A one-dimensional cluster A₅B with contact forces

The real line holds five bosons A of mass 3 and one particle B of mass 1. H = Σpᵢ²/2mᵢ + Σgᵢⱼδ(xᵢ − xⱼ) over 15 pairs (ħ = 1), where g(AA) = −1 and g(AB) = −3. Is A₅B stable, and where is the bottom E of its spectrum?

Decimal bounds, including those on the margin of stability, are rounded outwards (lower ones down, upper ones up). Percentages come from the printed bounds.

A pair of reduced mass μ has the cusp exp(−κ|x|), with κ = −μg: κ(AA) = 1 × 3/2 = 3/2 and κ(AB) = 3 × 3/4 = 9/4. So A₂ is bound at −½ × 3/2 × 1 = −3/4 and AB is bound at −½ × 9/4 × 3 = −27/8.

Hall–Post: the internal kinetic energy is the sum of the pairs' relative ones with weights (mᵢ + mⱼ)/16, and each weight divides that pair's energy. That gives E ≥ −10 × (3/4)/(3/8) − 5 × (27/8)/(1/4) = −175/2 = −87.5000.

Barta: E is at least the least Hψ/ψ of any positive ψ. The product ψ of the 15 cusps cancels every δ, and decays in each gap at the rate a = Σκ of the pairs spanning it. With vᵢ = −∂ᵢ ln ψ/mᵢ, the three orderings up to reflection have
ordering | a | v | Hψ/ψ = −Σ½mv² | probability
AAAAAB | 33/4, 27/2, 63/4, 15, 45/4 | −11/4, −7/4, −3/4, 1/4, 5/4, 45/4 | −363/32 − 147/32 − 27/32 − 3/32 − 75/32 − 2025/32 = −165/2 | 33/128
AAAABA | 33/4, 27/2, 63/4, 15, 33/4 | −11/4, −7/4, −3/4, 1/4, 27/4, 11/4 | −363/32 − 147/32 − 27/32 − 3/32 − 729/32 − 363/32 = −51 | 45/128
AAABAA | 33/4, 27/2, 63/4, 27/2, 33/4 | −11/4, −7/4, −3/4, 9/4, 7/4, 11/4 | −363/32 − 147/32 − 27/32 − 81/32 − 147/32 − 363/32 = −141/4 | 25/64
The least value, in AAAAAB, proves E ≥ −165/2 = −82.5000. The probabilities go as 1/Πa, and averaging gives E ≤ −1695/32 ≤ −52.9687.

The v need not be a gradient. Squaring ∂ᵢ + mᵢvᵢ proves E ≥ −max Σ½mv² whenever the separation speeds of two neighbours, before and after their exchange, add up to at least −2g: 2 for AA and 6 for AB. The optimum rounds to this, with v reversed and negated in mirror images.
ordering | v | Σ½mv²
AAAAAB | −2.59, −1.59, −0.59, 0.41, 1.41, 8.79 | 56.2428
AAAABA | −2.91, −1.91, −0.91, 0.09, 5.28, 3.9 | 56.1828
AAABAA | −3.24, −2.24, −1.24, 1.76, 2.57, 3.57 | 56.1527
In AAAAAB, for instance, AA has 2 × 1 = 2 and AB has 7.38 − 1.38 = 6 with AAAABA. Hence E ≥ −56.2428.

For an upper bound, let the rate in a gap depend freely on the two groups that it separates: a = 9.4 for A–A₄B, 9.2 for B–A₅, 15.1 for A₂–A₃B, 15 for AB–A₄ and 16.9 for A₃–A₂B.
ordering | probability, rounded to sum to 1 | v | Σ½mv² | contacts Σga
AAAAAB | 0.3389 | −47/15, −1.9, −0.6, 19/30, 29/15, 9.2 | 69.21 | −9.4 − 15.1 − 16.9 − 15 − 27.6 = −84
AAAABA | 0.3316 | −47/15, −1.9, −0.6, 19/30, 5.6, 47/15 | 51.69 | −9.4 − 15.1 − 16.9 − 45 − 28.2 = −114.6
AAABAA | 0.3295 | −47/15, −1.9, −0.6, 1.8, 1.9, 47/15 | 42.44 | −9.4 − 15.1 − 50.7 − 45.3 − 9.4 = −129.9
The unrounded entries give E ≤ −54.6907, and sums of 3, 8 and 24 such functions, which lack in–out correlation between identical particles, give −54.7362, −54.8309 and −54.8681 (0.90 s).

Against E ≤ −54.8681, relative gaps are 59% for Hall–Post, 50% for Barta and 2.4% for the unrounded v, whose bound is −56.1988 (10 ms). Uncertified, the optimum's multipliers (and the trial state) give probability 0.409 (0.347) to AAAAAB, 0.308 (0.330) to AAAABA and 0.283 (0.323) to AAABAA, while ⟨δ⟩ is 4.24 (4.39) for AA and 4.67 (4.39) for AB.

The same bound on the fragments gives thresholds of at least −35.7862 for A + A₄B, at least −21.4064 for A₂ + A₃B, −15 for B + A₅, at least −13.0834 for A₃ + A₂B and −87/8 for AB + A₄. So A₅B is stable, by at least 19.0819, or about 35% of |E|.